Four spin-½ fermions in a double well, in one dimension

Four spin-½ fermions (ħ = m = 1) move in the continuum on the whole line, in the potential v(x) = −4/cosh²(x + 1.25) − 5/cosh²(x − 1.25). They have the softened dipolar repulsion w(r) = 2/(r² + 0.5625)^(3/2). E is the lowest singlet.

Bounds, including those on v, orbital energies and Onsager's cost, are rounded outwards (lower ones down, upper ones up). Gaps come from the printed numbers.

Cutting the line at ±11 with Neumann conditions can only lower E, and v ≥ −0.001 outside. With one, two, three or four particles out there, their repulsion dropped and the rest bounded as below, the energy is at least −7.972 − 0.001 = −7.973, −6.675 − 2 × 0.001 = −6.677, −3.837 − 3 × 0.001 = −3.840 or −4 × 0.001 = −0.004. So a lower bound for |x| < 11 holds on the whole line, up to −7.973.

Inside the cuts, orbitals 1 to 8 have energies of at least −3.837, −3.046, −1.825, −0.934, −0.176, 0.010, 0.023, 0.110. Dropping w gives E ≥ −2 × 3.837 − 2 × 3.046 = −13.766.

Onsager: w is positive definite, so the four particles with countercharges 0.8 and 1 at −1.25 and 1.25 have energy ≥ 0, self-terms included. In place of their repulsion, v gains 0.8w(|x + 1.25|) + w(|x − 1.25|), at a cost of ½(4 + 0.8² + 1²)w(0) + 0.8w(2.5) ≤ 13.459. The new levels inside the cuts give E ≥ −2 × 0.990 − 2 × 0.481 − 13.459 = −16.401, worse than dropping w.

A preliminary trial state gives E ≤ −8.01. Bazley's inequality w ≥ P[P(w + c)⁻¹P]⁻¹P − c holds for any projection P and shift c > 0. If P keeps the orbital products with energy under the cutoff −8.01 + 6c, all others stay at or above −8.01, and a finite matrix gives the bound. Projected singly, the pairs in the orbitals (1,1,2,2), even or odd under exchange, would trade means for harmonic means:
pair | number | ⟨w⟩ | 1/⟨1/(w + 0.05)⟩ − 0.05
(1,1) even | 1 | 2.700 | 1.332
(1,2) odd | 3 | 0.424 − 0.159 ≈ 0.265 | 0.135
(1,2) even | 1 | 0.424 + 0.159 ≈ 0.583 | 0.155
(2,2) even | 1 | 2.460 | 0.765
First order is about −13.766 + 2.700 + 3 × 0.265 + 0.583 + 2.460 ≈ −7.228. The cutoff −7.71 keeps 99 singlets and gives −8.861. The best trial state's main configurations in the first eight orbitals have these uncertified weights.
orbitals | energy | in that matrix's lowest state | in the best trial state (hard-wall orbitals)
(1,1,2,2) | −2 × 3.837 − 2 × 3.046 = −13.766 | 0.7175 | 0.6298
(1,1,2,4) | −2 × 3.837 − 3.046 − 0.934 = −11.654 | 0.0905 | 0.0935
(1,2,2,5) | −3.837 − 2 × 3.046 − 0.176 = −10.105 | 0.0197 | 0.0290
(1,1,2,5) | −2 × 3.837 − 3.046 − 0.176 = −10.896 | 0.0290 | 0.0288
(1,2,2,4) | −3.837 − 2 × 3.046 − 0.934 = −10.863 | 0.0184 | 0.0278
(1,2,2,3) | −3.837 − 2 × 3.046 − 1.825 = −11.754 | 0.0303 | 0.0226
(1,1,2,8) | −2 × 3.837 − 3.046 + 0.110 = −10.610 | 0.0134 | 0.0145
all others | – | 0.0812 | 0.1540

Rayleigh–Ritz with walls at ±11 gives upper bounds, and gaps are relative to w's effect, 5.53.
c | cutoff | Neumann states | lower | upper | gap | time
0.05 | −7.71 | 99 | −8.87 | −8.08 | 14% | 80 ms
0.3 | −6.21 | 286 | −8.54 | −8.19 | 6.3% | 0.14 s
0.7 | −3.81 | 1036 | −8.37 | −8.24 | 2.4% | 0.63 s
At the fixed cutoff −6.21, c = 0.015 gives −8.73, c = 0.15 gives −8.60, c = 0.3 gives −8.54 and c = 0.33 gives −8.53. Altogether −8.37 ≤ E ≤ −8.24.

Other repulsions give:
w | E
0.2/(r² + 0.5625)^(3/2) | [−13.130, −13.118]
0.5/(r² + 0.5625)^(3/2) | [−12.225, −12.182]
1/(r² + 0.5625)^(3/2) | [−10.799, −10.724]
3/(r² + 0.5625)^(3/2) | [−7.12, −6.77]